Raising a lower bound with T1 and T2 operators, a few at a time: two C–H σ bonds and one C–N π bond of the cation [CH+]=NC

The cation C₂H₄N⁺ (SMILES [CH+]=NC, with its heavy atoms numbered from the left). Bond lengths in Å: C1–N 1.14; C3–H6 1.09; C3–H7 1.10. We keep 6 electrons in 6 localized RHF/6-31G orbitals, and freeze the other 16. Filled in the mean field: 1 = σ(C3–H6), 2 = σ(C3–H7), 3 = π(C1–N). Empty: 4 = π*(C1–N), 5 = σ*(C3–H7), 6 = σ*(C3–H6).

Let a_p and b_p remove an up and a down electron from orbital p, and E_pq = a_p†a_q + b_p†b_q. Then H = Σ h_pq E_pq + ½ Σ (pq|rs) (E_pq E_rs − δ_qr E_ps) is defined by these rounded integrals, with h_pq = h_qp and (pq|rs) = (qp|rs) = (rs|pq). Any others are set to zero. That can drop small repulsion integrals. With that and the rounding, this H is only a model of the active space. Energies are in millihartree.
h11 = −2903, h22 = −2905, h33 = −2392, h44 = −1867, h55 = −2005, h66 = −2001, h12 = −134, h13 = 49, h14 = 27, h15 = −42, h16 = −242, h23 = −100, h24 = −65, h25 = −240, h26 = −43, h34 = 280, h35 = −31, h36 = 15, h45 = 12, h46 = −11, h56 = −9
(11|11) = 683, (11|22) = 418, (11|33) = 252, (11|44) = 238, (11|55) = 411, (11|66) = 632, (22|22) = 683, (22|33) = 255, (22|44) = 241, (22|55) = 632, (22|66) = 411, (33|33) = 554, (33|44) = 528, (33|55) = 247, (33|66) = 244, (44|44) = 548, (44|55) = 233, (44|66) = 230, (55|55) = 637, (55|66) = 405, (66|66) = 637
(12|12) = 20, (15|15) = 20, (16|16) = 157, (24|24) = 11, (25|25) = 157, (26|26) = 20, (34|34) = 156, (56|56) = 18
(11|12) = 22, (11|14) = −28, (11|15) = 11, (11|23) = 12, (11|24) = 25, (11|25) = 97, (11|26) = 25, (11|34) = −52, (11|35) = 12, (11|36) = −10, (11|45) = 18, (22|12) = 22, (22|13) = −6, (22|14) = −8, (22|15) = 25, (22|16) = 97, (22|23) = 8, (22|24) = 55, (22|26) = 11, (22|34) = −54, (22|35) = 19, (22|36) = −6, (22|45) = 9, (33|12) = −7, (33|14) = 14, (33|15) = −7, (33|16) = 32, (33|24) = −28, (33|25) = 31, (33|26) = −7, (33|34) = −67, (33|35) = −21, (33|36) = 10, (33|45) = 9, (33|56) = −9, (44|12) = −6, (44|14) = 16, (44|15) = −6, (44|16) = 30, (44|24) = −33, (44|25) = 29, (44|26) = −6, (44|34) = −8, (44|35) = −20, (44|36) = 10, (44|56) = −8, (55|12) = 15, (55|13) = −6, (55|14) = −10, (55|15) = 20, (55|16) = 96, (55|23) = 7, (55|24) = 50, (55|25) = −27, (55|26) = 7, (55|34) = −53, (55|35) = 20, (55|36) = −6, (55|45) = 6, (55|46) = −6, (66|12) = 15, (66|14) = −25, (66|15) = 7, (66|16) = −27, (66|23) = 12, (66|24) = 25, (66|25) = 96, (66|26) = 19, (66|34) = −51, (66|35) = 11, (66|36) = −10, (66|45) = 18
(12|15) = 18, (12|16) = 6, (12|25) = 6, (12|26) = 18, (12|56) = 15, (13|34) = 9, (15|26) = 15, (15|56) = 17, (16|24) = 9, (16|25) = 41, (16|34) = −13, (16|45) = 8, (16|46) = −10, (23|25) = 9, (23|34) = −18, (24|34) = −8, (25|34) = −12, (25|45) = 20, (26|56) = 17, (34|45) = −13, (34|46) = 6

E₀ is the lowest energy of this finite-basis H for 6 electrons with total spin 0. ⟨H⟩ is linear in the moments γ_pq = ⟨E_pq⟩ and Γ(pq|rs) = ⟨E_pq E_rs⟩ − δ_qr γ_ps, the spin-free one- and two-electron reduced density matrices (RDMs). As H is real, we can take the state to be real, with γ_pq = γ_qp and Γ(pq|rs) = Γ(rs|pq) = Γ(qp|sr). Minimizing ⟨H⟩ over all values of the moments that meet a chosen set of necessary conditions is a semidefinite program, and gives a lower bound (the variational 2-RDM method, or bootstrap).

Our operators are the excitations E_pq, the triplet excitations M_pq = √6 b_p†a_q, the singlet pairs S_pq = b_q a_p + b_p a_q, the triplet pairs T_pq = √6 a_q a_p, the hole pairs S† and T†, and c_p = √2 a_p and c†. The square roots only clear fractions. Averaging a state over all directions of its spin leaves γ and Γ unchanged, so we always do so, for trial states too. Then γ and Γ determine the averages of our operators' products, through ⟨a_p†a_q⟩ = γ_pq/2, ⟨a_p†b_r†b_s a_q⟩ = [2Γ(pq|rs) + Γ(ps|rq)]/6 and ⟨a_p†a_r†a_s a_q⟩ = [Γ(pq|rs) − Γ(ps|rq)]/6, and the same with a and b exchanged.

The N-representability conditions that we impose are:
- Sum rules, two for the number of electrons and one for the total spin: Σ γ_pp = 6, Σ_r Γ(pq|rr) = 5γ_pq and Σ_r Γ(pr|rq) = −γ_pq.
- The square O†O has ⟨O†O⟩ ≥ 0 for every real combination O of the operators in a chosen basis, so that their moment matrix ⟨A†B⟩ is positive semidefinite. It has a block for each type of operator, and the constant 1 counts as type E. Complete blocks give the P (S, T), Q (S†, T†) and G (E, M) conditions.

For a cubic operator O, the three-body terms cancel in the anticommutator {O†, O} = O†O + OO†, which we take as its square. So ⟨{O†, O}⟩ ≥ 0 is one more condition on the same moments (Erdahl). Cubic operators in the basis get blocks of their own, with entries ⟨{A†, B}⟩. The blocks Ec and Ma hold the products E_pq c_r (spin 1/2) and M_pq a_r (spin 3/2), and if complete they give the T2 condition. Sc and Ta hold S_pq c_r (spin 1/2) and T_pq a_r (spin 3/2), and give T1. Not all are independent, as S_pq c_r + S_qr c_p + S_rp c_q = 0.

This H is small enough to diagonalize, so we do that first. To make a trial state, we take the main kets of the exact lowest state, and optimize and round their amplitudes. This trial state, which we don't normalize, gives an upper bound. In its kets, pq creates the singlet pair a_p†b_q† + a_q†b_p†, and pp creates a_p†b_p†.
ψ = 1000|11 22 33⟩ − 172|11 22 44⟩ − 92|11 33 55⟩ − 91|22 33 66⟩ − 16|11 23 44⟩ + 16|11 44 55⟩ + 16|22 44 66⟩ + 15|11 22 34⟩ + 12|12 33 56⟩ + 9|33 55 66⟩ + 8|11 22 36⟩ + 8|11 22 45⟩ − 8|11 33 66⟩ − 8|16 25 33⟩ − 8|22 33 55⟩ − 7|11 33 44⟩ + 7|13 22 44⟩ + 6|16 22 34⟩ − 5|11 22 35⟩ + 5|11 33 45⟩ − 5|12 33 55⟩ − 5|12 33 66⟩ − 5|14 22 33⟩ + 4|11 25 34⟩ − 4|16 24 33⟩ − 3|11 23 55⟩ − 3|11 24 55⟩ − 2|11 24 35⟩ + 2|11 35 44⟩ − 2|12 44 56⟩ + 2|13 22 66⟩ + 2|23 44 66⟩ − 2|44 55 66⟩ − |11 22 46⟩ + |11 26 33⟩ − |11 34 55⟩ − |11 36 55⟩ + |11 44 66⟩ − |12 33 44⟩ + |12 33 45⟩ + |12 44 55⟩ + |12 44 66⟩ + |14 22 66⟩ + |15 22 33⟩ + |16 25 44⟩ + |16 33 45⟩ − |16 34 55⟩ − |22 34 66⟩ + |22 44 55⟩ − |22 45 66⟩ − |25 34 66⟩
Its energy is U ≈ −10879.399, and its correlation energy, counted from its first ket, is 59. The orbitals hold 1.98, 1.98, 1.94, 0.06, 0.02 and 0.02 electrons. By the gap we mean U minus the lower bound, and by a gain or loss a rise or fall of the lower bound. We also use E₀ to judge our progress and decide when to stop.

We start with every linear and quadratic operator in the basis. The bound is then −10881.144.

At each step we look for single operators or small groups that would rule out the current minimizer, and shortlist them, mainly by cheap estimates that use ψ. We try each candidate by solving again, and keep the one that raises the bound most per operator. Those that we show or work through are picked afterwards: the winner, and a sample that favours large gains and violations. Choices are made before rounding, and ties or very near ties are broken arbitrarily. Gains, losses and computed bounds follow from the rounded gaps, so a very small gain or loss shows as zero. Moments, matrix entries, weights and other diagnostics are each rounded from unrounded values, so they can disagree in the last digits, or show as zero when small. Numbers are computed in floating point unless they are called proved. Proved bounds are rounded outwards, and the windows between them come from the printed numbers, as do percentages. By the minimizer we mean the optimal moments, taken near their analytic centre if they aren't unique.

The dual solution is a certificate: it writes ⟨H⟩ as the bound plus nonnegative terms, such as weighted squares. A term's slack is its value in ψ, so the slacks add up to the gap and show where the bound, or ψ, falls short. In a tight certificate, an operator's square can therefore have a large weight only if the operator nearly annihilates ψ. A certificate's split into squares isn't unique, so squares that we quote in different places can come from different splits.

Step 1. The gap is 1.745. We try 34 candidates, and show 7.
Terms with most slack, taking at most one from each block: the square of E22 + 0.99 E55 + 0.94 E33 − 3.88 + … with weight 134 has 0.54; the square of M22 + 0.68 M55 − 0.67 M66 − 0.62 M11 + … with weight 31 has 0.26.
The off-diagonal moments that lower the minimizer's energy most, relative to ψ, are Γ(25|25) = −0.189 (−0.182 in ψ; coefficient 157 in ⟨H⟩, counting every term with this moment), Γ(16|16) = −0.187 (−0.180 in ψ; coefficient 157 in ⟨H⟩), Γ(15|26) = −0.020 (−0.008 in ψ; coefficient 30 in ⟨H⟩) and Γ(16|24) = −0.032 (−0.015 in ψ; coefficient 18 in ⟨H⟩).
Gains from some candidates: E34c4, E44c3 and E66c3 → 0.003; E51c6 → 0.009; M12a5, M54a5 and M64a5 → 0.009; S26c1 → 0.008; S55c1 and S66c1 → 0.009; T14a5, T14a6 and T24a6 → 0.009; T14a5, T24a5 and T24a6 → 0.007.
A larger group can help where its members can't. So when progress is slow, we may also add many of a block's operators at once, and repeatedly drop those that the certificate needs least. Of the groups along the way that are small enough for one step (never over 14) and keep over 15% of the gain that the pruning starts with, we take the one that gains most per operator. Blocks that are hardly violated or lack fewer than four operators are left out. A dash means that the operators added gain too little to be worth pruning, or that pruning left no such group. In blocks Ec, Ma and Sc the pruning starts from only 64 of the missing operators.
block | lowest eigenvalue if complete | missing operators | gain from all | group left by pruning | its gain | per operator
Ec | −0.042 | 216 | 1.679 | E11c3, E22c3, E33c3, E34c4, E44c3 | 0.015 | 0.0030
Ma | −0.023 | 90 | 1.456 | M51a6, M52a5, M61a5 | 0.246 | 0.082
Sc | −0.028 | 90 | 1.516 | S11c5, S12c6, S15c6, S22c5, S26c1, S44c5 | 0.457 | 0.076
Ta | −0.012 | 20 | 0.112 | T14a6, T15a6, T24a5, T25a6, T34a5, T34a6, T35a6, T45a6 | 0.053 | 0.0066
We keep M51a6, M52a5 and M61a5.

Step 2. The gap is 1.499. We try 48 candidates, and show 5.
Gains from some candidates: M43a5 → 0.040; M51a3 → 0.016; M53a4 → 0.041; S15c6 → 0.024; T15a6 and T25a6 → 0.058.
We again add many operators at once and prune them. In blocks Ec, Ma and Sc the pruning starts from only 64 of the missing operators.
block | lowest eigenvalue if complete | missing operators | gain from all | group left by pruning | its gain | per operator
Ec | −0.035 | 216 | 1.433 | – | – | –
Ma | −0.016 | 87 | 1.210 | M11a2, M12a6, M22a5, M62a6 | 0.153 | 0.038
Sc | −0.023 | 90 | 1.270 | S15c6, S33c2, S44c2, S55c1, S55c2, S56c1, S56c2, S66c2 | 0.358 | 0.045
Ta | −0.010 | 20 | 0.218 | T14a6, T15a6, T24a5, T25a6 | 0.105 | 0.026
We keep S15c6, S33c2, S44c2, S55c1, S55c2, S56c1, S56c2 and S66c2.
Along the way we also measured S15c6, S56c1 and S66c2 together, which would have gained 0.140. That is more per operator than our choice, but we passed them over for gaining too little in all.

In tables, O combines the new operators, and perhaps some already in the basis, so that its square has a negative average at the minimizer.

Steps 3 to 5, showing only what we keep:
step | gap | add | O | ⟨{O†, O}⟩ | in ψ | gain
3 | 1.141 | S55c3 | S55c2 − 0.2 S44c2 + 0.1 S55c3 − 0.1 S66c2 − 0.04 S33c2 | −0.0020 | 0.0030 | 0.065
4 | 1.076 | S14c6 | S15c6 + 0.8 S14c6 | −0.0091 | 0.0014 | 0.053
5 | 1.023 | S26c1 | S26c1 − 0.4 S15c6 | −0.0012 | 0.00071 | 0.032

If a square averages to −v at the minimizer, forcing it up to zero should raise the bound by about kv²/2, where k is its stiffness. A new operator often gains more than that, since it allows other squares too. One extra solve gives the stiffness of every square: 1/k = gᵀ(∇²Φ)⁻¹g, where g is the gradient of that average with respect to the independent moments, and Φ = −μ Σ log det is the interior-point solver's barrier, summed over the blocks and scalar inequalities, at the central path's point with μ = gap/200.

Step 6. The gap is 0.991. We try 30 candidates, and show 7.
Slack in each block or other part of the certificate, leaving out any that rounds to zero: E 0.42, M 0.16, S 0.04, S† 0.07, T 0.03, T† 0.05, Ma 0.07, Sc 0.15.
Terms with most slack: the square of E16 + 0.62 E22 + 0.61 E55 − 1.62 + … with weight 293 has 0.14; the square of S55c2 + 0.54 S15c6 − 0.46 S56c1 − 0.23 S26c1 + … with weight 42 has 0.10; the square of M55 + 0.97 M66 + 0.56 M11 + 0.52 M22 + … with weight 50 has 0.08.
(a) The minimizer has Γ(55|66) = 0.0044 (0.0015 in ψ). For A = M51a6, B = M61a5 and C = M51a3,
⟨{A†, A}⟩ = 3γ55 − 2Γ(11|55) + Γ(11|66) − Γ(15|51) − Γ(16|61) − 2Γ(55|66) − Γ(56|65) = 0.00131
⟨{A†, B}⟩ = −3Γ(56|56) = −0.0097, ⟨{B†, B}⟩ = 3γ66 + Γ(11|55) − 2Γ(11|66) − Γ(15|51) − Γ(16|61) − 2Γ(55|66) − Γ(56|65) = 0.096
⟨{A†, C}⟩ = Γ(11|36) − Γ(13|61) − Γ(35|56) − 2Γ(36|55) = 0.062, ⟨{B†, C}⟩ = −3Γ(35|65) = 0.00, ⟨{C†, C}⟩ = 3γ55 + Γ(11|33) − 2Γ(11|55) − Γ(13|31) − Γ(15|51) − 2Γ(33|55) − Γ(35|53) = 5.75
So O = A + 0.1B − 0.01C has ⟨{O†, O}⟩ = −0.00034, against 0.00034 in ψ.
Adding M51a3 would give the enlarged matrix the lowest eigenvalue −0.00049, whose eigenvector's square has stiffness 190000, which suggests a gain of 0.023. It gains 0.032.
(b) The minimizer has Γ(46|64) = −0.010 (−0.001 in ψ; coefficient 0 in ⟨H⟩) and Γ(11|44) = 0.102 (0.118 in ψ). For A = S56c1, B = S14c6, C = S16c4 and D = S66c2,
⟨{A†, A}⟩ = 4 − 2γ11 − 2γ55 − 2γ66 + Γ(11|55) + Γ(11|66) + 2Γ(55|66) + 2Γ(56|65) = 0.0059
⟨{A†, B}⟩ = γ45 − Γ(11|45) − Γ(14|51) − Γ(45|66) − Γ(46|65) = 0.0019, ⟨{B†, B}⟩ = 4 − 2γ11 − 2γ44 − 2γ66 + 2Γ(11|44) + Γ(11|66) + 2Γ(14|41) + Γ(44|66) = 0.0044
⟨{A†, C}⟩ = γ45 + Γ(14|51) − Γ(45|66) − Γ(46|65) = 0.0010, ⟨{B†, C}⟩ = −2 + γ11 + γ44 + γ66 − Γ(11|44) − Γ(11|66) − Γ(14|41) − Γ(16|61) + Γ(46|64) = −0.0041, ⟨{C†, C}⟩ = 4 − 2γ11 − 2γ44 − 2γ66 + Γ(11|44) + 2Γ(11|66) + 2Γ(16|61) + Γ(44|66) = 0.0053
⟨{A†, D}⟩ = 2Γ(12|56) = −0.0252, ⟨{B†, D}⟩ = −2Γ(12|46) − 2Γ(16|42) = −0.0027, ⟨{C†, D}⟩ = 2Γ(16|42) = 0.0065, ⟨{D†, D}⟩ = 8 − 4γ22 − 8γ66 + 4Γ(22|66) + 4Γ(66|66) = 0.132
So O = A − 0.8B − 0.8C + 0.2D has ⟨{O†, O}⟩ = −0.0038, against 0.0019 in ψ.
Adding S16c4 would give eigenvalue −0.0025 and stiffness 5100, so we expect 0.016. It gains 0.015.
Gains from other candidates: S11c6 → 0.006; S22c1 → 0.027; S45c6 → 0.011; S56c4 → 0.016; T14a6 and T15a6 → 0.011.
We keep M51a3, which takes two electrons from σ(C3–H6) and π(C1–N) and puts one into σ*(C3–H7).

Step 7. The gap is 0.959. We try 48 candidates, and show 10.
Off the diagonal, the energy is lowered most by γ26 = 0.007 (0.002 in ψ; coefficient −86 in ⟨H⟩), Γ(25|25) = −0.1852 (−0.1822 in ψ; coefficient 157 in ⟨H⟩), γ15 = 0.007 (0.002 in ψ; coefficient −84 in ⟨H⟩) and Γ(14|33) = −0.033 (−0.019 in ψ; coefficient 28 in ⟨H⟩).
The minimizer has Γ(33|55) = 0.0321 (0.0356 in ψ) and γ55 = 0.0195 (0.0186 in ψ). For A = S35c2, B = S15c6, C = S56c2 and D = S55c1,
⟨{A†, A}⟩ = 4 − 2γ22 − 2γ33 − 2γ55 + Γ(22|33) + Γ(22|55) + 2Γ(33|55) + 2Γ(35|53) = 0.0018
⟨{A†, B}⟩ = Γ(13|62) = −0.00072, ⟨{B†, B}⟩ = 4 − 2γ11 − 2γ55 − 2γ66 + 2Γ(11|55) + Γ(11|66) + 2Γ(15|51) + Γ(55|66) = 0.0007
⟨{A†, C}⟩ = −2γ36 + Γ(22|36) + 2Γ(35|56) + 2Γ(36|55) = 0.00173, ⟨{B†, C}⟩ = γ12 − Γ(12|55) − Γ(15|52) + Γ(16|62) = 0.00040, ⟨{C†, C}⟩ = 4 − 2γ22 − 2γ55 − 2γ66 + Γ(22|55) + Γ(22|66) + 2Γ(55|66) + 2Γ(56|65) = 0.0069
⟨{A†, D}⟩ = 2Γ(12|53) = 0.0012, ⟨{B†, D}⟩ = 2γ56 + 2Γ(15|61) − 2Γ(55|56) = 0.0003, ⟨{C†, D}⟩ = 2Γ(12|56) = −0.0253, ⟨{D†, D}⟩ = 8 − 4γ11 − 8γ55 + 4Γ(11|55) + 4Γ(55|55) = 0.129
So O = A + 0.9B − 0.9C − 0.2D has ⟨{O†, O}⟩ = −0.0016, against 0.0040 in ψ.
Adding S35c2 would give eigenvalue −0.0018 and stiffness 2500, so we expect 0.004. It gains 0.007.
Other candidates:
add | lowest eigenvector of the enlarged matrix | eigenvalue −v | eigenvector's square in ψ | k | kv²/2 | gain
E12c3, E64c3, E65c3 | 0.8 E64c3 + 0.4 E12c3 + 0.3 E65c3 | −0.0020 | 0.0048 | 1600 | 0.003 | 0.002
M52a4 | 0.8 M52a5 − 0.6 M51a6 − 0.2 M61a5 + 0.05 M52a4 + … | −0.00041 | 0.00069 | 160000 | 0.013 | 0.022
S11c6 | 0.7 S11c6 − 0.6 S14c6 + 0.2 S56c1 + 0.1 S55c2 + … | −0.0018 | 0.0019 | 3400 | 0.006 | 0.007
S16c4 | 0.6 S56c1 − 0.5 S16c4 − 0.4 S15c6 − 0.4 S14c6 + … | −0.0025 | 0.00086 | 4900 | 0.015 | 0.015
S22c1 | 0.9 S55c2 − 0.3 S26c1 − 0.2 S44c2 + 0.014 S22c1 + … | −0.00066 | 0.0017 | 96000 | 0.021 | 0.026
S22c4 | 0.9 S55c2 − 0.3 S26c1 + 0.2 S15c6 − 0.03 S22c4 + … | −0.00020 | 0.0019 | 190000 | 0.004 | 0.009
S25c1 | 0.8 S55c2 − 0.4 S25c1 − 0.4 S26c1 + 0.2 S56c2 + … | −0.00079 | 0.0020 | 17000 | 0.005 | 0.010
S46c1 | 0.7 S46c1 + 0.6 S56c1 − 0.4 S15c6 + 0.2 S56c2 + … | −0.0032 | 0.0011 | 2800 | 0.014 | 0.015
T14a6, T15a6 | 0.7 T15a6 − 0.7 T14a6 | −0.0028 | 0.00084 | 3400 | 0.013 | 0.014
We keep S22c1, which takes three electrons from σ(C3–H6) and σ(C3–H7).

Step 8. The gap is 0.933. We try 48 candidates, and show 7.
(a) The minimizer has Γ(46|64) = −0.010 (−0.001 in ψ; coefficient 0 in ⟨H⟩) and Γ(11|44) = 0.103 (0.118 in ψ). For A = S56c1, B = S46c1 and C = S66c2,
⟨{A†, A}⟩ = 4 − 2γ11 − 2γ55 − 2γ66 + Γ(11|55) + Γ(11|66) + 2Γ(55|66) + 2Γ(56|65) = 0.0057
⟨{A†, B}⟩ = −2γ45 + Γ(11|45) + 2Γ(45|66) + 2Γ(46|65) = −0.0026, ⟨{B†, B}⟩ = 4 − 2γ11 − 2γ44 − 2γ66 + Γ(11|44) + Γ(11|66) + 2Γ(44|66) + 2Γ(46|64) = 0.0017
⟨{A†, C}⟩ = 2Γ(12|56) = −0.025, ⟨{B†, C}⟩ = 2Γ(12|46) = −0.004, ⟨{C†, C}⟩ = 8 − 4γ22 − 8γ66 + 4Γ(22|66) + 4Γ(66|66) = 0.13
So O = A + 0.9B + 0.2C has ⟨{O†, O}⟩ = −0.0038, against 0.0022 in ψ.
Adding S46c1 would give eigenvalue −0.0029 and stiffness 2800, so we expect 0.012. It gains 0.012.
(b) The minimizer has γ15 = 0.006 (0.002 in ψ; coefficient −84 in ⟨H⟩). For A = S15c2, B = S55c2, C = S44c2 and D = S33c2,
⟨{A†, A}⟩ = 4 − 2γ11 − 2γ22 − 2γ55 + Γ(11|22) + 2Γ(11|55) + 2Γ(15|51) + Γ(22|55) = −0.0001
⟨{A†, B}⟩ = −4γ15 + 2Γ(15|22) + 4Γ(15|55) = −0.0021, ⟨{B†, B}⟩ = 8 − 4γ22 − 8γ55 + 4Γ(22|55) + 4Γ(55|55) = 0.0049
⟨{A†, C}⟩ = 4Γ(14|54) = 0.0023, ⟨{B†, C}⟩ = 4Γ(45|45) = 0.009, ⟨{C†, C}⟩ = 8 − 4γ22 − 8γ44 + 4Γ(22|44) + 4Γ(44|44) = 0.28
⟨{A†, D}⟩ = 4Γ(13|53) = 0.000, ⟨{B†, D}⟩ = 4Γ(35|35) = −0.002, ⟨{C†, D}⟩ = 4Γ(34|34) = −1.34, ⟨{D†, D}⟩ = 8 − 4γ22 − 8γ33 + 4Γ(22|33) + 4Γ(33|33) = 7.70
So O = A + 0.5B − 0.1C − 0.02D has ⟨{O†, O}⟩ = −0.0018, against 0.0019 in ψ.
Adding S15c2 would give eigenvalue −0.0024 and stiffness 6300, so we expect 0.018. It gains 0.027.
Gains from other candidates: M12a5, M22a3 and M32a3 → 0.014; M52a4 → 0.023; S16c4 → 0.012; S35c2 → 0.008; T14a6 and T15a6 → 0.013.
We keep S15c2, which takes three electrons from σ(C3–H6), σ(C3–H7) and σ*(C3–H7). Since S15c2 takes an electron from the nearly empty σ*(C3–H7), and its adjoint puts an electron into the nearly full σ(C3–H6), both nearly annihilate ψ, and its square averages to only 0.0008 there. The new certificate has S15c2 in the square of S26c1 − 0.96 S15c2 − 0.94 S56c2 − 0.68 S55c2 + …, with weight 9.0, and its cross terms with S15c2 supply 24 of the coefficient 50 of Γ(15|22) in ⟨H⟩.

Step 9. The gap is 0.906. We try 48 candidates, and show 13.
(a) The minimizer has Γ(46|64) = −0.010 (−0.001 in ψ; coefficient 0 in ⟨H⟩) and Γ(11|44) = 0.102 (0.118 in ψ). For A = S56c1, B = S46c1 and C = S66c2,
⟨{A†, A}⟩ = 4 − 2γ11 − 2γ55 − 2γ66 + Γ(11|55) + Γ(11|66) + 2Γ(55|66) + 2Γ(56|65) = 0.0057
⟨{A†, B}⟩ = −2γ45 + Γ(11|45) + 2Γ(45|66) + 2Γ(46|65) = −0.0026, ⟨{B†, B}⟩ = 4 − 2γ11 − 2γ44 − 2γ66 + Γ(11|44) + Γ(11|66) + 2Γ(44|66) + 2Γ(46|64) = 0.0018
⟨{A†, C}⟩ = 2Γ(12|56) = −0.025, ⟨{B†, C}⟩ = 2Γ(12|46) = −0.004, ⟨{C†, C}⟩ = 8 − 4γ22 − 8γ66 + 4Γ(22|66) + 4Γ(66|66) = 0.13
So O = A + 0.9B + 0.2C has ⟨{O†, O}⟩ = −0.0038, against 0.0022 in ψ.
Adding S46c1 would give eigenvalue −0.0029 and stiffness 2900, so we expect 0.012. It gains 0.011.
(b) The minimizer has Γ(55|55) = 0.0179 (0.0171 in ψ) and Γ(55|66) = 0.0041 (0.0015 in ψ). For A = M52a5, B = M51a6, C = M61a5 and D = M52a4,
⟨{A†, A}⟩ = 3γ55 − Γ(22|55) − 2Γ(25|52) − 3Γ(55|55) = 0.00259
⟨{A†, B}⟩ = Γ(12|65) − Γ(15|62) = −0.00111, ⟨{B†, B}⟩ = 3γ55 − 2Γ(11|55) + Γ(11|66) − Γ(15|51) − Γ(16|61) − 2Γ(55|66) − Γ(56|65) = 0.0015
⟨{A†, C}⟩ = −2Γ(12|56) − Γ(16|52) = 0.01453, ⟨{B†, C}⟩ = −3Γ(56|56) = −0.0092, ⟨{C†, C}⟩ = 3γ66 + Γ(11|55) − 2Γ(11|66) − Γ(15|51) − Γ(16|61) − 2Γ(55|66) − Γ(56|65) = 0.0960
⟨{A†, D}⟩ = Γ(22|45) − Γ(24|52) − 3Γ(45|55) = −0.0107, ⟨{B†, D}⟩ = Γ(12|64) − Γ(14|62) = 0.0024, ⟨{C†, D}⟩ = 0, ⟨{D†, D}⟩ = 3γ55 + Γ(22|44) − 2Γ(22|55) − Γ(24|42) − Γ(25|52) − 2Γ(44|55) − Γ(45|54) = 0.21
So O = A − 0.4B − 0.2C + 0.05D has ⟨{O†, O}⟩ = −0.00037, against 0.0010 in ψ.
Adding M52a4 would give eigenvalue −0.00040 and stiffness 150000, so we expect 0.012. It gains 0.022.
Gains from other candidates: M21a6 and M22a4 → 0.014; S11c6 → 0.005; S14c5, S24c5 and S24c6 → 0.015; S16c4 → 0.011; S22c3 → 0.019; S22c4 → 0.007; S25c3 and S46c3 → 0.005; S25c4 → 0.018; S44c3 → 0.013; S45c2 → 0.007; T14a6 and T15a6 → 0.015.
We keep M52a4, which takes two electrons from σ(C3–H7) and π*(C1–N) and puts one into σ*(C3–H7).

Step 10. The gap is 0.884. We try 31 candidates, and show 12.
(a) The minimizer has Γ(22|44) = 0.112 (0.117 in ψ) and Γ(33|45) = −0.0039 (−0.0016 in ψ; coefficient 18 in ⟨H⟩). For A = T23a4 and B = T23a5,
⟨{A†, A}⟩ = 6 − 3γ22 − 3γ33 − 3γ44 + Γ(22|33) + Γ(22|44) − Γ(23|32) − Γ(24|42) + Γ(33|44) − Γ(34|43) = 0.0006
⟨{A†, B}⟩ = −3γ45 + Γ(22|45) − Γ(24|52) + Γ(33|45) − Γ(34|53) = −0.0029, ⟨{B†, B}⟩ = 6 − 3γ22 − 3γ33 − 3γ55 + Γ(22|33) + Γ(22|55) − Γ(23|32) − Γ(25|52) + Γ(33|55) − Γ(35|53) = 0.0014
So O = A + 0.9B has ⟨{O†, O}⟩ = −0.0035, against 0.0014 in ψ.
Adding T23a4 and T23a5 would give eigenvalue −0.0019 and stiffness 3800, so we expect 0.007. They gain 0.008, though neither helps alone.
(b) The minimizer has Γ(55|55) = 0.0179 (0.0171 in ψ). For A = M52a5, B = M61a5, C = M52a4 and D = M24a5,
⟨{A†, A}⟩ = 3γ55 − Γ(22|55) − 2Γ(25|52) − 3Γ(55|55) = 0.00281
⟨{A†, B}⟩ = −2Γ(12|56) − Γ(16|52) = 0.01451, ⟨{B†, B}⟩ = 3γ66 + Γ(11|55) − 2Γ(11|66) − Γ(15|51) − Γ(16|61) − 2Γ(55|66) − Γ(56|65) = 0.096
⟨{A†, C}⟩ = Γ(22|45) − Γ(24|52) − 3Γ(45|55) = −0.0079, ⟨{B†, C}⟩ = 0, ⟨{C†, C}⟩ = 3γ55 + Γ(22|44) − 2Γ(22|55) − Γ(24|42) − Γ(25|52) − 2Γ(44|55) − Γ(45|54) = 0.212
⟨{A†, D}⟩ = −3Γ(24|25) = −0.033, ⟨{B†, D}⟩ = −2Γ(14|26) − Γ(16|24) = 0.010, ⟨{C†, D}⟩ = 3Γ(25|25) = −0.56, ⟨{D†, D}⟩ = 3γ22 − 2Γ(22|44) − 2Γ(22|55) − Γ(24|42) − Γ(25|52) + Γ(44|55) − Γ(45|54) = 5.78
So O = A − 0.15B + 0.07C + 0.01D has ⟨{O†, O}⟩ = −0.00035, against 0.00036 in ψ.
Adding M24a5 would give eigenvalue −0.00048 and stiffness 160000, so we expect 0.018. It gains 0.030.
Gains from other candidates: M43a5 → 0.012; S12c5 → 0.008; S13c6 → 0.005; S14c5 and S24c5 → 0.009; S22c3 → 0.019; S22c5 → 0.012; S35c2 → 0.007; S36c1 → 0.001; S46c1 → 0.010; S56c3 → 0.009.
We keep M24a5, which takes two electrons from π*(C1–N) and σ*(C3–H7) and puts one into σ(C3–H7). The new certificate has M24a5 in the square of M51a6 − 0.98 M52a5 + 0.25 M61a5 − 0.01 M24a5 + …, with weight 61.

Step 11. The gap is 0.854. We try 48 candidates, and show 7.
add | eigenvector | −v | in ψ | k | kv²/2 | gain
S14c5, S24c5 | 0.8 S24c5 + 0.4 S14c6 + 0.3 S14c5 + 0.2 S55c2 + … | −0.0027 | 0.0032 | 1000 | 0.004 | 0.011
S16c4 | 0.5 S16c4 − 0.5 S56c1 + 0.4 S14c6 + 0.4 S15c6 + … | −0.0017 | 0.00093 | 5700 | 0.008 | 0.011
S22c3 | S55c2 − 0.1 S44c2 + 0.1 S55c3 + 0.009 S22c3 + … | −0.00046 | 0.00088 | 130000 | 0.014 | 0.019
S33c1, S34c6, S44c1 | 0.8 S44c1 + 0.4 S34c6 + 0.3 S44c2 + 0.1 S33c1 + … | −0.012 | 0.049 | 44 | 0.003 | 0.009
S33c1, S44c1, S46c3 | 0.8 S44c1 − 0.4 S46c3 + 0.3 S44c2 − 0.1 S26c1 + … | −0.012 | 0.050 | 45 | 0.003 | 0.014
S46c1 | 0.7 S46c1 + 0.5 S56c1 − 0.4 S15c6 − 0.2 S26c1 + … | −0.0022 | 0.0012 | 3000 | 0.007 | 0.011
T14a6, T15a6 | 0.8 T15a6 − 0.7 T14a6 | −0.0018 | 0.00077 | 3800 | 0.006 | 0.008
We keep S22c3, which takes three electrons from σ(C3–H7) and π(C1–N).

Step 12. The gap is 0.835. We try 48 candidates, and show 10.
add | eigenvector | −v | in ψ | k | kv²/2 | gain
M54a5 | 0.8 M52a5 − 0.4 M51a6 − 0.4 M54a5 − 0.2 M61a5 + … | −0.00056 | 0.00066 | 17000 | 0.003 | 0.007
S13c6 | 0.7 S13c6 − 0.7 S26c1 − 0.3 S15c6 + 0.09 S15c2 + … | −0.0017 | 0.0014 | 3600 | 0.005 | 0.009
S22c5 | 0.6 S55c2 + 0.5 S22c5 − 0.4 S56c1 + 0.4 S15c2 + … | −0.00071 | 0.0012 | 36000 | 0.009 | 0.019
S22c5, S24c5 | 0.7 S24c5 + 0.5 S22c5 − 0.3 S56c1 + 0.2 S55c2 + … | −0.0033 | 0.0014 | 2900 | 0.016 | 0.035
S25c4 | 0.6 S25c4 − 0.5 S15c2 − 0.5 S55c2 + 0.2 S56c1 + … | −0.0024 | 0.0014 | 3200 | 0.009 | 0.016
S33c1, S34c6, S44c1 | 0.8 S44c1 + 0.4 S34c6 + 0.3 S44c2 + 0.1 S33c1 + … | −0.012 | 0.049 | 42 | 0.003 | 0.008
S33c1, S44c1, S46c3 | 0.8 S44c1 − 0.4 S46c3 + 0.3 S44c2 + 0.1 S33c1 + … | −0.011 | 0.050 | 44 | 0.003 | 0.013
S36c5 | 0.6 S56c2 − 0.5 S15c6 + 0.5 S56c1 − 0.06 S36c5 + … | −0.00020 | 0.00047 | 190000 | 0.004 | 0.009
T15a6, T25a6 | 0.9 T15a6 + 0.5 T25a6 | −0.00044 | 0.00022 | 20000 | 0.002 | 0.002
T23a4, T23a5 | 0.8 T23a4 + 0.6 T23a5 | −0.0015 | 0.00076 | 3900 | 0.004 | 0.006
We keep S22c5, which takes three electrons from σ(C3–H7) and σ*(C3–H7). Since S22c5 takes an electron from the nearly empty σ*(C3–H7), and its adjoint puts an electron into the nearly full σ(C3–H7), both nearly annihilate ψ, and its square averages to only 0.0023 there. The new certificate has S22c5 in the square of S55c2 − 0.51 S56c1 + 0.5 S15c6 + 0.35 S22c5 − 0.27 S56c2 + …, with weight 40, and its cross terms with S22c5 supply 16 of the coefficient 22 of Γ(22|26) in ⟨H⟩.

Step 13. The gap is 0.816. We try 48 candidates, and show 12.
(a) The minimizer has Γ(11|44) = 0.101 (0.118 in ψ). For A = S44c1, B = S44c2, C = S33c1 and D = S33c2,
⟨{A†, A}⟩ = 8 − 4γ11 − 8γ44 + 4Γ(11|44) + 4Γ(44|44) = 0.2303
⟨{A†, B}⟩ = −4γ12 + 4Γ(12|44) = −0.0192, ⟨{B†, B}⟩ = 8 − 4γ22 − 8γ44 + 4Γ(22|44) + 4Γ(44|44) = 0.275
⟨{A†, C}⟩ = 4Γ(34|34) = −1.338, ⟨{B†, C}⟩ = 0, ⟨{C†, C}⟩ = 8 − 4γ11 − 8γ33 + 4Γ(11|33) + 4Γ(33|33) = 7.76
⟨{A†, D}⟩ = 0, ⟨{B†, D}⟩ = 4Γ(34|34) = −1.34, ⟨{C†, D}⟩ = −4γ12 + 4Γ(12|33) = 0.02, ⟨{D†, D}⟩ = 8 − 4γ22 − 8γ33 + 4Γ(22|33) + 4Γ(33|33) = 7.71
So O = A + 0.4B + 0.17C + 0.06D has ⟨{O†, O}⟩ = −0.0079, against 0.077 in ψ.
Adding S33c1 and S44c1 would give eigenvalue −0.0092 and stiffness 33, so we expect 0.001. They gain 0.006, and separately they gain 0.001 and 0.002.
(b) The minimizer has γ15 = 0.007 (0.002 in ψ; coefficient −84 in ⟨H⟩) and Γ(12|24) = 0.016 (0.010 in ψ; coefficient 0 in ⟨H⟩). For A = S15c2, B = S25c4 and C = S55c2,
⟨{A†, A}⟩ = 4 − 2γ11 − 2γ22 − 2γ55 + Γ(11|22) + 2Γ(11|55) + 2Γ(15|51) + Γ(22|55) = 0.0005
⟨{A†, B}⟩ = γ14 + Γ(12|24) − Γ(14|55) − Γ(15|54) = 0.0024, ⟨{B†, B}⟩ = 4 − 2γ22 − 2γ44 − 2γ55 + Γ(22|44) + 2Γ(22|55) + 2Γ(25|52) + Γ(44|55) = 0.0029
⟨{A†, C}⟩ = −4γ15 + 2Γ(15|22) + 4Γ(15|55) = −0.0004, ⟨{B†, C}⟩ = 2γ45 + 2Γ(24|52) − 2Γ(45|55) = 0.0026, ⟨{C†, C}⟩ = 8 − 4γ22 − 8γ55 + 4Γ(22|55) + 4Γ(55|55) = 0.005
So O = A − 0.8B + 0.4C has ⟨{O†, O}⟩ = −0.0027, against 0.0032 in ψ.
Adding S25c4 would give eigenvalue −0.0028 and stiffness 3100, so we expect 0.012. It gains 0.022.
Gains from other candidates: E34c4, E44c3 and E66c3 → 0.001; M54a5 → 0.008; S13c6 → 0.010; S16c4 → 0.011; S24c5 → 0.016; S33c1, S34c6 and S44c1 → 0.008; S35c2 → 0.012; S46c1 → 0.011; T13a6, T23a5 and T23a6 → 0.010; T14a5, T14a6 and T24a5 → 0.010.
We keep S25c4, which takes three electrons from σ(C3–H7), π*(C1–N) and σ*(C3–H7).

Step 14. The gap is 0.794. We try 49 candidates, and show 11.
(a) The minimizer has Γ(22|44) = 0.111 (0.117 in ψ) and Γ(33|55) = 0.030 (0.036 in ψ). For A = T23a4 and B = T23a5,
⟨{A†, A}⟩ = 6 − 3γ22 − 3γ33 − 3γ44 + Γ(22|33) + Γ(22|44) − Γ(23|32) − Γ(24|42) + Γ(33|44) − Γ(34|43) = 0.0006
⟨{A†, B}⟩ = −3γ45 + Γ(22|45) − Γ(24|52) + Γ(33|45) − Γ(34|53) = −0.0023, ⟨{B†, B}⟩ = 6 − 3γ22 − 3γ33 − 3γ55 + Γ(22|33) + Γ(22|55) − Γ(23|32) − Γ(25|52) + Γ(33|55) − Γ(35|53) = 0.0012
So O = A + 0.9B has ⟨{O†, O}⟩ = −0.0026, against 0.0014 in ψ.
Adding T23a4 and T23a5 would give eigenvalue −0.0014 and stiffness 4100, so we expect 0.004. They gain 0.005, though neither helps alone.
(b) The minimizer has Γ(22|44) = 0.111 (0.117 in ψ) and γ24 = 0.0014 (0.0004 in ψ; coefficient −130 in ⟨H⟩). For A = S24c5, B = S22c5 and C = S55c3,
⟨{A†, A}⟩ = 4 − 2γ22 − 2γ44 − 2γ55 + 2Γ(22|44) + Γ(22|55) + 2Γ(24|42) + Γ(44|55) = 0.0021
⟨{A†, B}⟩ = −4γ24 + 4Γ(22|24) + 2Γ(24|55) = −0.0025, ⟨{B†, B}⟩ = 8 − 8γ22 − 4γ55 + 4Γ(22|22) + 4Γ(22|55) = 0.0022
⟨{A†, C}⟩ = −2Γ(23|45) − 2Γ(25|43) = 0.014, ⟨{B†, C}⟩ = −4Γ(23|25) = 0.007, ⟨{C†, C}⟩ = 8 − 4γ33 − 8γ55 + 4Γ(33|55) + 4Γ(55|55) = 0.28
So O = A + 0.9B − 0.1C has ⟨{O†, O}⟩ = −0.0019, against 0.0046 in ψ.
Adding S24c5 would give eigenvalue −0.0023 and stiffness 4300, so we expect 0.011. It gains 0.017.
(c) The minimizer has Γ(11|44) = 0.099 (0.118 in ψ). For A = S44c1, B = S34c6 and C = S33c1,
⟨{A†, A}⟩ = 8 − 4γ11 − 8γ44 + 4Γ(11|44) + 4Γ(44|44) = 0.223
⟨{A†, B}⟩ = 2Γ(16|43) = −0.015, ⟨{B†, B}⟩ = 4 − 2γ33 − 2γ44 − 2γ66 + 2Γ(33|44) + Γ(33|66) + 2Γ(34|43) + Γ(44|66) = 0.004
⟨{A†, C}⟩ = 4Γ(34|34) = −1.339, ⟨{B†, C}⟩ = 2Γ(16|34) = 0.05, ⟨{C†, C}⟩ = 8 − 4γ11 − 8γ33 + 4Γ(11|33) + 4Γ(33|33) = 7.77
So O = A + 0.5B + 0.17C has ⟨{O†, O}⟩ = −0.013, against 0.065 in ψ.
Adding S33c1, S34c6 and S44c1 would give eigenvalue −0.017 and stiffness 37, so we expect 0.005. They gain 0.011, and separately they gain 0.001, 0.001 and 0.003.
Gains from other candidates: E34c4, E44c3 and E66c3 → 0.003; M22a4 → 0.014; M54a5 → 0.012; S14c5 → 0.007; S33c1 and S44c1 → 0.008; S36c1 → 0.003; S46c1 → 0.015; T14a6 and T15a6 → 0.005.
We keep S24c5, which takes three electrons from σ(C3–H7), π*(C1–N) and σ*(C3–H7). The new certificate has S24c5 in the square of S56c1 − 0.98 S55c2 − 0.94 S22c5 − 0.52 S24c5 + …, with weight 8.5, and its cross terms with S24c5 supply 33 of the coefficient 110 of Γ(22|24) in ⟨H⟩.

Step 15. The gap is 0.777. We try 30 candidates, and show 12.
(a) The minimizer has Γ(11|44) = 0.099 (0.118 in ψ) and γ24 = 0.0032 (0.0004 in ψ; coefficient −130 in ⟨H⟩). For A = S22c5, B = S14c6, C = S12c6 and D = S24c5,
⟨{A†, A}⟩ = 8 − 8γ22 − 4γ55 + 4Γ(22|22) + 4Γ(22|55) = 0.00211
⟨{A†, B}⟩ = 0, ⟨{B†, B}⟩ = 4 − 2γ11 − 2γ44 − 2γ66 + 2Γ(11|44) + Γ(11|66) + 2Γ(14|41) + Γ(44|66) = 0.00215
⟨{A†, C}⟩ = 2Γ(12|65) = −0.00251, ⟨{B†, C}⟩ = −2γ24 + 2Γ(11|24) + 2Γ(12|41) + Γ(24|66) = −0.00184, ⟨{C†, C}⟩ = 4 − 2γ11 − 2γ22 − 2γ66 + 2Γ(11|22) + Γ(11|66) + 2Γ(12|21) + Γ(22|66) = 0.00559
⟨{A†, D}⟩ = −4γ24 + 4Γ(22|24) + 2Γ(24|55) = −0.00096, ⟨{B†, D}⟩ = Γ(12|65) = −0.00126, ⟨{C†, D}⟩ = Γ(14|65) = 0.00016, ⟨{D†, D}⟩ = 4 − 2γ22 − 2γ44 − 2γ55 + 2Γ(22|44) + Γ(22|55) + 2Γ(24|42) + Γ(44|55) = 0.00388
So O = A + 0.8B + 0.7C + 0.5D has ⟨{O†, O}⟩ = −0.00024, against 0.0032 in ψ.
Adding S12c6 would give eigenvalue −0.0010 and stiffness 23000, so we expect 0.012. It gains 0.026.
(b) The minimizer has Γ(11|44) = 0.099 (0.118 in ψ). For A = S44c1 and B = S33c1,
⟨{A†, A}⟩ = 8 − 4γ11 − 8γ44 + 4Γ(11|44) + 4Γ(44|44) = 0.221
⟨{A†, B}⟩ = 4Γ(34|34) = −1.339, ⟨{B†, B}⟩ = 8 − 4γ11 − 8γ33 + 4Γ(11|33) + 4Γ(33|33) = 7.77
So O = A + 0.17B has ⟨{O†, O}⟩ = −0.010, against 0.070 in ψ.
Adding S33c1 and S44c1 would give eigenvalue −0.017 and stiffness 32, so we expect 0.005. They gain 0.009, and separately they gain 0.001 and 0.003.
Gains from other candidates: M22a4 → 0.016; M54a5 → 0.010; S11c5 → 0.016; S14c5 → 0.011; S15c4 → 0.015; S24c3 → 0.010; S33c5 → 0.013; S35c2 → 0.020; S36c5 → 0.012; T23a4 and T23a5 → 0.009.
We keep S12c6, which takes three electrons from σ(C3–H6), σ(C3–H7) and σ*(C3–H6).

Step 16. The gap is 0.751. We try 30 candidates, and show 9.
add | eigenvector | −v | in ψ | k | kv²/2 | gain
M54a5 | 0.9 M52a5 − 0.4 M54a5 − 0.1 M61a5 + 0.06 M52a4 + … | −0.00066 | 0.00072 | 24000 | 0.005 | 0.008
S11c6, S46c1 | 0.7 S46c1 + 0.5 S11c6 − 0.4 S14c6 + 0.2 S56c1 + … | −0.0046 | 0.0014 | 2400 | 0.025 | 0.040
S12c5 | 0.7 S15c2 + 0.4 S22c5 − 0.3 S26c1 + 0.2 S12c5 + … | −0.00035 | 0.00066 | 96000 | 0.006 | 0.007
S16c4 | 0.6 S16c4 + 0.5 S14c6 − 0.4 S56c1 + 0.4 S15c6 + … | −0.0017 | 0.00085 | 8700 | 0.013 | 0.019
S22c4 | 0.7 S55c2 − 0.5 S22c5 − 0.3 S25c4 − 0.04 S22c4 + … | −0.00035 | 0.00080 | 95000 | 0.006 | 0.009
S23c5 | 0.6 S55c2 − 0.5 S23c5 − 0.4 S15c2 − 0.3 S56c2 + … | −0.0018 | 0.0015 | 6700 | 0.011 | 0.019
S24c3 | 0.5 S22c5 − 0.5 S24c3 − 0.4 S55c2 + 0.3 S25c4 + … | −0.00077 | 0.00070 | 27000 | 0.008 | 0.011
S35c2 | 0.7 S35c2 + 0.4 S55c2 − 0.4 S56c2 + 0.3 S22c5 + … | −0.0046 | 0.0019 | 1900 | 0.020 | 0.023
T23a4, T23a5 | 0.8 T23a5 + 0.6 T23a4 | −0.0025 | 0.0010 | 3200 | 0.010 | 0.009
We keep S35c2, which takes three electrons from σ(C3–H7), π(C1–N) and σ*(C3–H7). The new certificate has S35c2 in the square of S22c5 + 0.72 S55c2 − 0.43 S56c1 + 0.37 S35c2 + …, with weight 13, and its cross terms with S35c2 supply −27 of the coefficient −62 of γ35 in ⟨H⟩.

Step 17. The gap is 0.728. We try 30 candidates, and show 9.
Terms with most slack: the square of E16 + 0.39 E22 + 0.39 E55 − 1.25 + … with weight 364 has 0.10; the square of M66 + 0.89 M55 + 0.69 M11 + 0.43 M22 + … with weight 44 has 0.06; the square of S55c2 − 0.57 S56c1 + 0.54 S15c6 + 0.47 S22c5 + … with weight 48 has 0.06.
add | eigenvector | −v | in ψ | k | kv²/2 | gain
M22a4 | 0.9 M52a5 − 0.3 M51a6 − 0.2 M22a4 − 0.2 M61a5 + … | −0.00021 | 0.00037 | 190000 | 0.004 | 0.011
S11c6, S46c1 | 0.7 S46c1 + 0.5 S11c6 − 0.4 S14c6 + 0.3 S56c1 + … | −0.0039 | 0.0014 | 3000 | 0.023 | 0.038
S22c4 | 0.7 S55c2 + 0.5 S35c2 − 0.3 S25c4 − 0.05 S22c4 + … | −0.00064 | 0.0010 | 27000 | 0.006 | 0.015
S23c6 | 0.5 S56c1 − 0.4 S22c5 + 0.3 S26c1 + 0.2 S23c6 + … | −0.00058 | 0.0019 | 20000 | 0.003 | 0.008
S33c5 | 0.8 S22c5 + 0.5 S35c2 + 0.2 S24c5 − 0.07 S33c5 + … | −0.0012 | 0.0013 | 28000 | 0.020 | 0.029
S35c4 | 0.6 S35c4 + 0.5 S55c2 + 0.3 S22c5 + 0.3 S56c1 + … | −0.0011 | 0.00057 | 13000 | 0.008 | 0.013
S44c5 | 0.8 S22c5 + 0.6 S35c2 + 0.2 S12c6 + 0.014 S44c5 + … | −0.0014 | 0.0012 | 24000 | 0.024 | 0.035
S46c1 | 0.7 S46c1 + 0.5 S56c1 − 0.4 S15c6 − 0.1 S25c4 + … | −0.0024 | 0.0012 | 3900 | 0.011 | 0.018
T14a6, T15a6 | 0.8 T14a6 − 0.7 T15a6 | −0.0020 | 0.00091 | 4000 | 0.008 | 0.009
We keep S44c5, which takes three electrons from π*(C1–N) and σ*(C3–H7).

Step 18. The gap is 0.693. We try 30 candidates, and show 6.
Slack by part: E 0.30, M 0.12, S 0.02, S† 0.04, T 0.02, T† 0.03, Ma 0.04, Sc 0.12.
add | eigenvector | −v | in ψ | k | kv²/2 | gain
S16c4 | 0.6 S16c4 − 0.5 S56c1 + 0.4 S15c6 + 0.4 S14c6 + … | −0.0018 | 0.00086 | 7100 | 0.012 | 0.018
S25c3 | 0.5 S15c2 − 0.5 S25c3 − 0.4 S55c2 + 0.4 S22c5 + … | −0.0014 | 0.0011 | 13000 | 0.013 | 0.020
S34c1 | 0.5 S26c1 + 0.5 S34c1 + 0.4 S15c6 − 0.3 S56c1 + … | −0.0014 | 0.0016 | 2700 | 0.003 | 0.007
S45c1 | 0.6 S56c1 − 0.5 S15c6 + 0.3 S24c5 − 0.3 S45c1 + … | −0.0018 | 0.0035 | 5000 | 0.008 | 0.025
S56c3 | 0.8 S56c2 + 0.3 S25c4 − 0.3 S35c2 + 0.1 S56c3 + … | −0.0011 | 0.0011 | 11000 | 0.007 | 0.009
T23a4, T23a5 | 0.7 T23a5 + 0.7 T23a4 | −0.0020 | 0.00089 | 4100 | 0.008 | 0.009
We keep S45c1, which takes three electrons from σ(C3–H6), π*(C1–N) and σ*(C3–H7).

Step 19. The gap is 0.668. We try 30 candidates, and show 8.
add | eigenvector | −v | in ψ | k | kv²/2 | gain
S22c4 | 0.7 S55c2 − 0.4 S22c5 + 0.4 S35c2 − 0.05 S22c4 + … | −0.00059 | 0.00073 | 35000 | 0.006 | 0.013
S25c6 | 0.6 S25c6 − 0.5 S26c1 + 0.4 S22c5 + 0.3 S55c2 + … | −0.00072 | 0.00081 | 18000 | 0.005 | 0.011
S26c5 | 0.6 S26c5 + 0.5 S26c1 − 0.3 S22c5 − 0.3 S56c1 + … | −0.00078 | 0.00086 | 16000 | 0.005 | 0.011
S34c1, S46c1 | 0.7 S46c1 + 0.4 S34c1 + 0.3 S56c1 + 0.3 S26c1 + … | −0.0037 | 0.0023 | 1600 | 0.011 | 0.021
S36c1 | 0.6 S26c1 + 0.5 S36c1 + 0.3 S35c2 − 0.3 S15c6 + … | −0.0012 | 0.0011 | 3100 | 0.002 | 0.003
S46c1 | 0.7 S46c1 + 0.5 S56c1 − 0.3 S15c6 + 0.2 S56c2 + … | −0.0024 | 0.0013 | 3500 | 0.010 | 0.015
S55c4 | 0.6 S22c5 + 0.5 S55c2 + 0.5 S35c2 + 0.009 S55c4 + … | −0.00063 | 0.00070 | 52000 | 0.010 | 0.023
T14a6, T15a6 | 0.7 T14a6 − 0.7 T15a6 | −0.0023 | 0.00086 | 4400 | 0.012 | 0.011
We keep S55c4, which takes three electrons from π*(C1–N) and σ*(C3–H7).

Step 20. The gap is 0.645. We try 30 candidates, and show 8.
add | eigenvector | −v | in ψ | k | kv²/2 | gain
M22a4 | 0.9 M52a5 − 0.4 M51a6 − 0.2 M22a4 − 0.2 M61a5 + … | −0.00016 | 0.00036 | 270000 | 0.003 | 0.009
S11c5 | 0.7 S22c5 − 0.4 S12c6 + 0.3 S26c1 − 0.1 S11c5 + … | −0.00071 | 0.00080 | 56000 | 0.014 | 0.019
S14c2 | 0.9 S15c2 − 0.2 S25c4 − 0.2 S26c1 + 0.09 S14c2 + … | −0.00068 | 0.00087 | 18000 | 0.004 | 0.005
S22c4 | 0.8 S22c5 − 0.3 S55c2 + 0.3 S25c4 + 0.07 S22c4 + … | −0.00076 | 0.00046 | 54000 | 0.016 | 0.022
S23c4 | 0.5 S23c4 + 0.5 S22c5 − 0.4 S35c2 + 0.3 S25c4 + … | −0.0011 | 0.0010 | 7500 | 0.005 | 0.005
S34c5 | 0.7 S34c5 − 0.4 S55c2 + 0.3 S35c2 + 0.3 S22c5 + … | −0.0019 | 0.00077 | 8400 | 0.015 | 0.015
S36c1 | 0.5 S26c1 + 0.5 S36c1 − 0.4 S15c6 + 0.4 S35c2 + … | −0.0012 | 0.0012 | 3200 | 0.002 | 0.005
S46c1 | 0.7 S46c1 + 0.5 S56c1 − 0.3 S15c6 + 0.2 S56c2 + … | −0.0024 | 0.0013 | 3600 | 0.010 | 0.016
We keep S22c4, which takes three electrons from σ(C3–H7) and π*(C1–N).

Step 21. The gap is 0.623. We try 30 candidates, and show 7.
add | eigenvector | −v | in ψ | k | kv²/2 | gain
S11c5 | 0.7 S22c5 − 0.4 S12c6 + 0.4 S26c1 − 0.2 S11c5 + … | −0.00082 | 0.00062 | 50000 | 0.017 | 0.025
S12c5 | 0.6 S35c2 + 0.4 S15c2 + 0.4 S22c5 + 0.3 S12c5 + … | −0.00052 | 0.0011 | 24000 | 0.003 | 0.008
S13c4 | 0.7 S13c4 − 0.5 S25c4 + 0.3 S14c6 + 0.2 S24c5 + … | −0.0018 | 0.0024 | 610 | 0.001 | 0.002
S16c4 | 0.6 S16c4 − 0.4 S56c1 + 0.4 S14c6 + 0.4 S15c6 + … | −0.0020 | 0.0010 | 6700 | 0.013 | 0.020
S23c5 | 0.6 S23c5 + 0.5 S15c2 − 0.4 S55c2 + 0.3 S22c5 + … | −0.0016 | 0.00093 | 9800 | 0.013 | 0.020
T14a6, T15a6 | 0.8 T14a6 − 0.7 T15a6 | −0.0023 | 0.00091 | 4100 | 0.011 | 0.011
T23a4, T23a5 | 0.8 T23a5 + 0.7 T23a4 | −0.0023 | 0.00091 | 4100 | 0.011 | 0.011
We keep S11c5, which takes three electrons from σ(C3–H6) and σ*(C3–H7).

At steps 5 and 11 we also tried adding many operators at once and pruning them, but got no better small group. With 30 operators added, the bound is −10879.997 and the gap is 0.598. We stop here to keep the program small.

To judge what completing one block would gain, we can add up kv²/2 over the negative eigenvectors that it would have at the last minimizer:
block | lowest eigenvalue | Σ kv²/2 | gain
Ec | −0.030 | 0.77 | 0.532
Ma | −0.012 | 0.25 | 0.336
Sc | −0.015 | 0.17 | 0.369
Ta | −0.0069 | 0.031 | 0.073
Completing every cubic block would leave a gap of 0.066.

The sum-of-squares certificate for the conditions that we chose, rounded to rational numbers and verified in exact arithmetic, proves E₀ ≥ −10879.997. These are some of its main squares:
weight | operator | slack
467 | E16 + 0.18 E22 + 0.17 E55 − 0.52 + … | 0.08
440 | E25 + 0.14 E24 + 0.09 E52 − 0.07 E44 + … | 0.05
341 | E33 + 0.99 E44 + 0.39 E22 − 2.78 + … | 0.07
265 | E34 + 0.17 E43 + 0.06 E35 − 0.04 E14 + … | 0.03
87 | S55c2 + 0.22 S22c5 − 0.13 S25c4 − 0.13 S26c1 + … | 0.02
38 | S56c1 + 0.71 S56c2 − 0.7 S15c6 − 0.36 S12c6 + … | 0.04
To see why E25 and E52 go together, note that E25|11 33 55⟩ = E52|11 22 33⟩. These kets have amplitudes −92 and 1000 in ψ, so they cancel in E25 + 0.092 E52. Its square averages to 0.0019 in ψ, against 0.019 for E25 alone.
The sum E33 + E44 counts the electrons in π(C1–N) and π*(C1–N) together, and that number fluctuates much less than its parts: its variance is 0.0013 in ψ, against 0.11 for E33 alone.
Note that E34|11 22 44⟩ = E43|11 22 33⟩. These kets have amplitudes −172 and 1000 in ψ, so they cancel in E34 + 0.17 E43. Its square averages to 0.0021 in ψ, against 0.059 for E34 alone.

With the trial state, we have proved −10879.997 ≤ E₀ ≤ −10879.398, a window of 0.599, or 1.0% of ψ's correlation energy. Our earlier diagonalization gave E₀ ≈ −10879.453, so the lower bound is off by 0.544 and the upper by 0.055.